Ground-state bootstrap of a loop of three Josephson junctions

Superconducting islands 1 and 2 and the ground, 0, are joined by the junctions 1–0, 1–2 (flux phase π) and 2–0 (area 0.75). A junction of the default area, 1, has capacitance C and Josephson energy 10, in units of e²/2C. A further capacitance C joins each of 1–0 and 2–0. H = 4nᵀc⁻¹n + V, where c is the capacitance matrix in units of C, nⱼ = −i ∂/∂φⱼ counts Cooper pairs, with no cut-off, and
  V = −10 cos φ₁ − 7.5 cos φ₂ + 10 cos(φ₁ − φ₂).
Bound the ground energy E₀ on both sides.

Bounds, including derived ones, are rounded outwards (lower ones down, upper ones up). Gaps and growth factors come from the printed numbers.

Here c = [3, −1; −1, 2.75], so the charging energy is (44n₁² + 32n₁n₂ + 48n₂²)/29. The ground state is invariant under (φ₁, φ₂) → (−φ₁, −φ₂). For an angle θ, write i[H, θ] = 2κm with [θ, m] = i, and V′ = i[m, V]. The stationarity of m sin tθ is the recursion 2κt⟨m cos tθ m⟩ = ⟨V′ sin tθ⟩ − ½κt³⟨cos tθ⟩. For instance, at t = 1:
  θ = φ₁: κ = 44/29, m = (11n₁ + 4n₂)/11, V′ = (110 sin φ₁ + 30 sin φ₂ − 70 sin(φ₁ − φ₂))/11
    ⟨m cos θ m⟩ = (1595 − 242⟨cos φ₁⟩ − 1015⟨cos φ₂⟩ − 1595⟨cos 2φ₁⟩ − 435⟨cos(φ₁ + φ₂)⟩ + 435⟨cos(φ₁ − φ₂)⟩ + 1015⟨cos(2φ₁ − φ₂)⟩)/968
  θ = φ₁ − φ₂: κ = 60/29, m = (7n₁ − 8n₂)/15, V′ = (14 sin φ₁ − 12 sin φ₂ − 30 sin(φ₁ − φ₂))/3
    ⟨m cos θ m⟩ = (−435 + 174⟨cos φ₁⟩ + 203⟨cos φ₂⟩ − 90⟨cos(φ₁ − φ₂)⟩ − 203⟨cos(2φ₁ − φ₂)⟩ − 174⟨cos(φ₁ − 2φ₂)⟩ + 435⟨cos(2φ₁ − 2φ₂)⟩)/360
  θ = φ₂: κ = 48/29, m = (n₁ + 3n₂)/3, V′ = (20 sin φ₁ + 45 sin φ₂ + 40 sin(φ₁ − φ₂))/6
    ⟨m cos θ m⟩ = (1305 − 1160⟨cos φ₁⟩ − 288⟨cos φ₂⟩ − 580⟨cos(φ₁ + φ₂)⟩ + 580⟨cos(φ₁ − φ₂)⟩ − 1305⟨cos 2φ₂⟩ + 1160⟨cos(φ₁ − 2φ₂)⟩)/1152

For a real periodic F, H is the local energy ε = (H exp F)/exp F plus a positive form in the operators ∂ⱼ − ∂ⱼF. Take
  F = 1.4 cos φ₁ + cos φ₂ − 1.4 cos(φ₁ − φ₂)
  ∂₁F = −1.4 sin φ₁ + 1.4 sin(φ₁ − φ₂)
  ∂₂F = −sin φ₂ − 1.4 sin(φ₁ − φ₂)
  ε = (−6296 − 9180 cos φ₁ − 5731 cos φ₂ + 2156 cos 2φ₁ + 1120 cos(φ₁ + φ₂) + 9180 cos(φ₁ − φ₂) + 1200 cos 2φ₂ − 2744 cos(2φ₁ − φ₂) − 2240 cos(φ₁ − 2φ₂) + 2940 cos(2φ₁ − 2φ₂))/1450
A sum of squares proves ε ≥ −10.8, so E₀ ≥ −10.8. With more harmonics,
  F = 1.53 cos φ₁ + 1.11 cos φ₂ − 1.72 cos(φ₁ − φ₂) + 0.08 cos(2φ₁ − φ₂) − 0.06 cos(2φ₁ − 2φ₂)
  ε = (−853831 − 747384 cos φ₁ − 448452 cos φ₂ + 250395 cos 2φ₁ + 135864 cos(φ₁ + φ₂) + 692152 cos(φ₁ − φ₂) + 147852 cos 2φ₂ − 283112 cos(2φ₁ − φ₂) − 279768 cos(φ₁ − 2φ₂) + 44064 cos(3φ₁ − φ₂) + 378864 cos(2φ₁ − 2φ₂) − 86248 cos(3φ₁ − 2φ₂) − 21312 cos(2φ₁ − 3φ₂) + 2560 cos(4φ₁ − 2φ₂) + 61920 cos(3φ₁ − 3φ₂) − 4224 cos(4φ₁ − 3φ₂) + 2160 cos(4φ₁ − 4φ₂))/145000
Now ε ≥ −10.5, so E₀ ≥ −10.5.

At level L, an operator O combines products of up to L of V's exponentials, and of up to L − 1 with one nⱼ. Every state has ⟨O†O⟩ ≥ 0, and the ground state is stationary and has ⟨O†[H, O]⟩ ≥ 0 too. The least and greatest ⟨H⟩ that they allow bound E₀, by exactly checked semidefinite duals. The gap is from the lower bound to the best trial energy, relative to the zero-point energy, E₀ − min V ≈ 4.29.

L | operators | lower, from ⟨O†O⟩ alone | lower | upper | gap | seconds
1 | 9 | −10.97 | −10.60 | none | 0.17 | 0.08
2 | 33 | −9.957 | −9.897 | −8.83 | 0.0044 | 0.4
3 | 75 | −9.893 | −9.87824 | −9.53 | 2.6×10⁻⁵ | 5
4 | 135 | −9.8818 | −9.8781319 | −9.63 | 4.0×10⁻⁷ | 35

Trial states give E₀ ≤ −8.91 (a product state) and E₀ ≤ −9.8781302 (all |nⱼ| ≤ 15). With constraints left out at level 2:

restriction | lower | distance from the best trial energy grows by
only multiples of one term's angle | −9.916 | ×2.0
⟨O†[H, O]⟩ ≥ 0 only at level 1, stationarity kept | −9.952 | ×3.9
no product of two exponentials | −10.00 | ×6.5
no new operator uses φ₁ | −9.970 | ×4.9
no new operator uses φ₁ − φ₂ | −9.99 | ×5.9

The constraints bound other means too. The last two columns are uncertified.

mean of | certified at level 2, with ⟨H⟩ ≤ the trial energy | an optimum of ⟨O†O⟩ ≥ 0 at level 1 | product state
cos φ₁ | [0.632, 0.673] | 0.59 | 0.63
cos(φ₁ − φ₂) | [−0.626, −0.569] | −0.55 | −0.38
cos φ₂ | [−0.17, −0.05] | 0.13 | 0.16
n₁² | [0.990, 1.072] | 0.75 | 0.91
n₁n₂ | [−0.499, −0.419] | −0.35 | 0 within 10⁻⁴
n₂² | [0.426, 0.518] | 0.41 | 0.61

The mean of −7.5 cos φ₂ is provably positive, so that term is frustrated. O = 0.9 sin φ₁ − sin φ₂ + 0.7 sin(φ₁ − φ₂) has zero mean, ⟨O[H, O]⟩ ≤ 2.063 and ⟨O²⟩ ≥ 2.755, so E₁ − E₀ ≤ 0.749 (diagonalization gives 0.544). With a flux phase of 0 on junction 1–2 instead, level 2 and a trial state put E₀ in [−20.8245, −20.8232], lower by at least 10.9. With a flux phase of π/2 on junction 1–2 instead, level 2 and a trial state put E₀ in [−17.69395, −17.69299], lower by at least 7.81. The harmonic approximation min V + ½Σω, with min V ≈ −14.167 and ω ≈ 3.62, 6.12, gives −9.297, which is provably too high.